A lower bound worked in full for thionylimide (HNSO), (4e, 3o)

The model geometry is planar Cs, with these bond lengths in Å: N–S 1.52; S–O 1.47; N–H 1.03. Angles: O–S–N 120°, H–N–S 115°. Dihedral: H–N–S–O 0°. H is the Coulomb Hamiltonian of 4 electrons in the 3 natural orbitals of a ¹A′ CASSCF/cc-pVDZ solution, with 14 inner orbitals (13 a′, 1 a″) kept full.

Orbitals (Cs labels; main atomic weights):
1 (a″): π(S–O); O 2p 48%, S 3p 46%
2 (a″): mixed π; N 2p 57%, O 2p 30%
3 (a″): π*(N–S, S–O); S 3p 43%, N 2p 37%

With E_pq = Σ_σ a†_pσ a_qσ, and leaving out the constant energy of the nuclei and inner orbitals, H = Σ h_pq E_pq + ½ Σ (pq|rs)(E_pq E_rs − δ_qr E_ps). The integrals below, rounded to whole millihartrees (mEh), define this finite model, whose lower bounds say nothing about the continuum. Those not related to them by permutation symmetry are zero.
h₁₁ = −1682, h₂₂ = −1487, h₃₃ = −1279, h₁₂ = 32, h₁₃ = −42, h₂₃ = 53
(11|11) = 466, (22|22) = 436, (33|33) = 432, (11|22) = 362, (11|33) = 382, (22|33) = 420
(12|12) = 107, (13|13) = 85, (23|23) = 146
(11|12) = −76, (11|13) = 26, (11|23) = −88, (12|13) = −62, (12|22) = 16, (12|23) = 87, (12|33) = 16, (13|22) = 40, (13|23) = −3, (13|33) = 14, (22|23) = 58, (23|33) = 38

Enclose its lowest singlet energy E by a trial state and a certificate short enough to check.

Energy bounds are rounded outwards (lower ones down, upper ones up), and floors on eigenvalues are rounded down. Gaps come from the printed energies.

The determinant Φ with occupations |220⟩ has E₀ = 2h₁₁ + 2h₂₂ + (11|11) + (22|22) + 4(11|22) − 2(12|12) = −4202. These orthogonal functions have its spin:
E₃₂²Φ/2, with coupling to Φ (23|23) = 146, lies −2h₂₂ + 2h₃₃ − (22|22) + (33|33) − 4(11|22) + 4(11|33) + 2(12|12) − 2(13|13) = 536 above it
E₃₁²Φ/2, with coupling to Φ (13|13) = 85, lies −2h₁₁ + 2h₃₃ − (11|11) + (33|33) − 4(11|22) + 4(22|33) + 2(12|12) − 2(23|23) = 926 above it
On Φ and these, H − E₀ has the lower triangle [0; 146, 536; 85, 107, 926]. The coefficients 1, −0.24, −0.06 give E ≤ −4202 − 42.9912/1.0612 ≤ −4242.51. Full CI, which is numerically exact, gives E ≤ −4242.523, so the correlation energy E₀ − E is 40.523 mEh.

On 4 electrons, H is a sum over pairs of K = (h + h′)/3 + v, where h and h′ act on the pair's two electrons and v is their repulsion. A singlet has on average 3 singlet and 3 triplet pairs. Each costs at least K's lowest eigenvalue for its spin (the D condition). The normalized pair 11 has 2×(−1682)/3 + 466 = −655.3, and 12 has (−1682 − 1487)/3 + 362 ± 107. Here are K's blocks, as rounded lower triangles, each with a floor on its eigenvalues that was proved by exact elimination.
Singlet 11, 12, 13, 22, 23, 33: [−655.3; −92.4, −587.3; 17.0, −132.3, −520.0; 107.0, 37.7, 123.0, −555.3; −87.7, 113.0, 23.7, 107.0, −356.0; 85.0, −4.2, 0, 146.0, 78.7, −420.7] ≥ −825.7
Triplet 12, 13, 23: [−801.3; −8.3, −690.0; 61.0, 29.7, −648.0] ≥ −825.1
So E ≥ −3×825.7 − 3×825.1 = −4952.4, a gap of 1752% of the correlation energy.

Holes give the Q condition. The full shell has the Fock elements F₁₁ = −1682 + 466 + 2×362 − 107 + 2×382 − 85 = 80, F₂₂ = −1487 + 436 + 2×362 − 107 + 2×420 − 146 = 260, F₃₃ = −1279 + 432 + 2×382 − 85 + 2×420 − 146 = 526, F₁₂ = 7, F₁₃ = −9 and F₂₃ = 35, and the energy tr(h + F) = −3582. Its 2 holes have −F for h and the same repulsion, and form one singlet pair.
Singlet 11, 12, 13, 22, 23, 33: [306.00; −117.38, 129.00; 49.50, −185.00, −139.00; 107.00, 12.73, 123.04, −84.00; −87.68, 136.00, 6.00, 32.53, −220.00; 85.00, −4.24, 32.53, 146.00, 4.24, −620.00] ≥ −660.53
So E ≥ −3582 − 660.53 = −4242.53, which is exact but for rounding, since any state of one pair is allowed.